Quantum Max Cut on a 3-regular graph with 8 vertices and 12 edges, with weights

On 8 qubits, hᵢⱼ = (1 − SWAPᵢⱼ)/2 projects on a singlet. Bound the top eigenvalue λ of Σ w hᵢⱼ over the 12 edges:
w = 3 on 1–8, 2–6, 3–4
w = 2 on 1–2, 1–3, 2–3, 4–5, 4–7, 5–6, 5–8, 6–7, 7–8

Bounds are rounded outwards (lower ones down, upper ones up). Percentages come from the printed bounds, and the share of λ that the matching achieves is rounded down.

Any state's score bounds λ from below. A maximum cut, {1,4,6,8} | {2,3,5,7}, misses 1–8, 2–3, and scores 22/2 as a product state. Singlets on the matching 1–8, 2–6, 3–4 leave 1/4 on the other edges, and score 9 + 18/4 = 13.5.

From above, a star of d edges has Σh ≤ (d+1)/2, so the positive parts of 2⟨h⟩ − 1 form a fractional matching. Its dual, yᵢ + yⱼ ≥ w with y = 2 on {4,6,8} and 1 on {1,2,3} (0 elsewhere), gives λ ≤ (27 + 9)/2 = 18.

Squares of Hermitian operators are nonnegative, and expand by h² = h and {hᵢⱼ, hᵢₖ} = (hᵢⱼ + hᵢₖ − hⱼₖ)/2. Images are under the 12 symmetries generated by (1 2)(6 8), (5 7) and (2 3)(4 6).
  (10 − 7h₁₈ − 4(h₅₈ + h₇₈))² = 100 − 63h₁₈ − 42(h₅₈ + h₇₈) − 14(h₁₅ + h₁₇) − 8h₅₇, weight 1, 3 images
  (3 − 2(h₁₂ + h₁₃ + h₂₃))² = 9 − 6(h₁₂ + h₁₃ + h₂₃), weight 7
The weighted sum is ≥ 0, with constant 3×100 + 7×9 = 363. Dropping non-edges, each coefficient of −h should reach 21w:
  1–2, 1–3, 2–3: 7×6 = 42
  1–8, 2–6, 3–4: 63
  4–5, 4–7, 5–6, 5–8, 6–7, 7–8: 42
So λ ≤ 363/21 < 17.2858.

Diagonalization certifies 15.40737 ≤ λ ≤ 15.40738. Measured from the lower end, the stars are 17% off and these squares 12%. At level k of a hierarchy, a semidefinite program finds the best sum of squares of degree-k polynomials in Paulis or swaps:
  Pauli level 1 (7 moments): λ ≤ 21.1766, 37% off
  swap level 1 (37 moments): λ ≤ 16.2659, 5.6% off
  Pauli level 2 (37 moments): λ ≤ 15.6324, 1.5% off
  swap level 1 plus products of two edges (76 moments, 0.1 s): λ ≤ 15.40738, <0.001% off

Uncertified ⟨h⟩ at swap level 1 (in brackets, one of several top eigenstates, symmetrized), for one edge of each symmetry class: 0.50 (0.49) on 1–2, 0.71 (0.55) on 1–8, 0.57 (0.62) on 4–5. The relaxation puts 7.592 on the 21 pairs within {1…6,8}, where a total spin ≥ 1/2 allows (7 − 1)(7 + 3)/8 = 7.5. That constraint with its symmetry images gives 16.1845, closing 9% of the gap.

Total spin 4 scores 0. For each lower total spin S, the top eigenvalue, and its bound from swap level 1 with ⟨hS²⟩ = S(S+1)⟨h⟩ imposed:
  S = 3, irrep [7,1], dimension 8 − 1 = 7: 6; bound 6.235
  S = 2, irrep [6,2], dimension 28 − 8 = 20: 10.929; bound 11.663
  S = 1, irrep [5,3], dimension 56 − 28 = 28: 15.078; bound 15.294
  S = 0, irrep [4,4], dimension 70 − 56 = 14: x/2 ≈ 15.407, where x³ − 60x² + 1086x − 5752 = 0; bound 15.783
Only S = 0 has a bound reaching λ.

By the printed squares alone, the matching achieves 13.5/17.2858 ≥ 78.0% of λ.